Quantum bond vibrations in a C₂₁H₁₅⁻ skeleton with one six-membered ring, two seven-membered rings and one eight-membered ring

In a Su–Schrieffer–Heeger model without Coulomb terms, 22 π electrons in all, each of spin ½, move on 21 carbon atoms, bonded along 1–2–3–4–5–6–7–8–9–10–11–12–13–1, 3–9, 8–16–17–18–19–20–21–15–16, 10–14–15. The one-electron matrix h has −t on each of the 24 bonds, and each t is the coordinate of its own untruncated oscillator, with the potential (t − 1)²/κ and the quantum ω. In units of an unstrained bond's hopping, κ = 0.6 and ω = 0.05. Enclose the ground energy E, counted from the free oscillators' zero-point energy.

Bounds are rounded outwards (lower ones down, upper ones up), and both terms of a bond's energy are rounded so as to lower it. The tables' gaps come from the printed numbers.

At t = 1, det(x + h) = x²¹ − 24x¹⁹ + 243x¹⁷ − 1359x¹⁵ − 4x¹⁴ + 4606x¹³ + 58x¹² − 9745x¹¹ − 328x¹⁰ + 12749x⁹ + 912x⁸ − 9822x⁷ − 1282x⁶ + 3981x⁵ + 828x⁴ − 631x³ − 182x² + x + 2. The occupied Hückel levels are −2.497, −2.073, −1.841, −1.687, −1.469, −1.396, −1.322, −1.048, −0.632, −0.095, 0.150, which before rounding give −27.819. A Lewis structure that doubles 1–13, 3–9, 4–5, 6–7, 8–16, 10–14, 11–12, 15–21, 17–18, 19–20, at t = 1.6, gives E ≤ −10·2.6 = −26.

At any geometry the electrons' energy is at least −tr|X| + μ, with X = h − μ, and tr|X| ≤ tr(A + XA⁻¹X)/2 for every matrix A > 0. That is quadratic in the t's, so H lies above a set of softened harmonic oscillators. For μ = 0 and a diagonal A, each atom adds −A/2. A bond gains −ct², with c the mean of 1/A on its two atoms, and its ground energy is −c/(1 − κc) + (ω/2)(√(1 − κc) − 1).
A = 2.1, as in McClelland's bound, gives E ≥ −21·1.05 − 24(0.6667 + 0.0039) = −38.1444. Better, take A = 2 on the 15 atoms with two bonds and 2.4 on the six atoms with three bonds:
eleven bonds of type 2–2: c = 1/2, 1 − κc = 7/10, energy −0.7143 − 0.0041
eight bonds of type 2–3: c = 11/24, 1 − κc = 29/40, energy −0.6322 − 0.0038
five bonds of type 3–3: c = 5/12, 1 − κc = 3/4, energy −0.5556 − 0.0034
So E ≥ −(15·2 + 6·2.4)/2 − 11·0.7184 − 8·0.636 − 5·0.559 = −37.9854.

From above, relaxing the bonds to t = 1 + κp, with p the bond order, moves the levels to −3.30, −2.79, −2.51, −2.31, −2.00, −1.90, −1.77, −1.46, −0.87, −0.18, 0.11, at an elastic cost of 5.087. From the unrounded levels, that determinant gives E ≤ −32.848, and mixing in states with one phonon and one electron–hole pair gives E ≤ −32.892 (60 ms). The unrounded levels' HOMO–LUMO gap goes from 0.117 to 0.371. The tables give upper minus lower bound relative to the upper bound's gain over Hückel, here 5.073. The choice A = |X|, with μ at the Fermi level, makes the inequality exact at one geometry. At the relaxed one its diagonal is 1.77, 1.70, 2.03, 1.72, 1.75, 1.78, 1.70, 2.05, 1.96, 2.07, 1.70, 1.78, 1.74, 1.71, 2.07, 2.04, 1.66, 1.79, 1.71, 1.79, 1.70. The first two rows are worked above, and the last bound is a separate certificate with a full matrix A.
A | E ≥ | gap
a number | −38.1444 | 104%
by number of bonds | −37.9854 | 100%
|X| with every t ≈ 1.35 | no bound: the oscillators are unstable | undefined
|X| at the relaxed geometry | no bound: the oscillators are unstable | undefined
optimized (0.1 s) | −33.117 | 4.4%

The optimized A leaves frequencies of 0.17 to 0.86 times ω. Against the determinant it loses 0.269, 12% of that in the potential's minimum and 88% in zero-point energy, while the phonon admixture gains 0.044. Uncertified:
bonds | Hückel p | relaxed t | mean t in the lower bound
1–2 | 0.60 | 1.34 | 1.35
1–13 | 0.65 | 1.42 | 1.40
2–3 | 0.60 | 1.39 | 1.37
3–4 | 0.60 | 1.35 | 1.33
3–9 | 0.33 | 1.17 | 1.21
4–5 | 0.64 | 1.40 | 1.42
5–6 | 0.61 | 1.36 | 1.33
6–7 | 0.68 | 1.41 | 1.44
7–8 | 0.52 | 1.32 | 1.29
8–9 | 0.60 | 1.37 | 1.35
8–16 | 0.45 | 1.25 | 1.29
9–10 | 0.56 | 1.36 | 1.32
10–11 | 0.52 | 1.29 | 1.29
10–14 | 0.49 | 1.28 | 1.31
11–12 | 0.67 | 1.43 | 1.42
12–13 | 0.58 | 1.32 | 1.33
14–15 | 0.69 | 1.45 | 1.41
15–16 | 0.43 | 1.25 | 1.26
15–21 | 0.46 | 1.23 | 1.26
16–17 | 0.66 | 1.43 | 1.37
17–18 | 0.56 | 1.30 | 1.35
18–19 | 0.72 | 1.47 | 1.41
19–20 | 0.53 | 1.26 | 1.31
20–21 | 0.76 | 1.50 | 1.45

one change | range of relaxed t | E ≥, relaxed A | E ≥, optimized A | E ≤ | gap
ω = 0.03 | as above | unstable | −33.020 | −32.875 | 2.9%
ω = 0.3 | as above | unstable | −34.088 | −33.062 | 20%
ω = 0.5 | as above | unstable | −34.733 | −33.168 | 29%
ω = 1 | as above | unstable | −36.148 | −33.373 | 50%
κ = 0.1 | 1.03 to 1.08 | −28.718 | −28.713 | −28.659 | 6.4%
κ = 0.2 | 1.06 to 1.16 | −29.608 | −29.597 | −29.501 | 5.7%
κ = 0.3 | 1.09 to 1.24 | −30.494 | −30.477 | −30.345 | 5.2%
κ = 1.2 | 1.29 to 2.07 | unstable | −38.531 | −38.065 | 4.5%
κ = 1.5 | 1.35 to 2.37 | unstable | −41.329 | −40.705 | 4.8%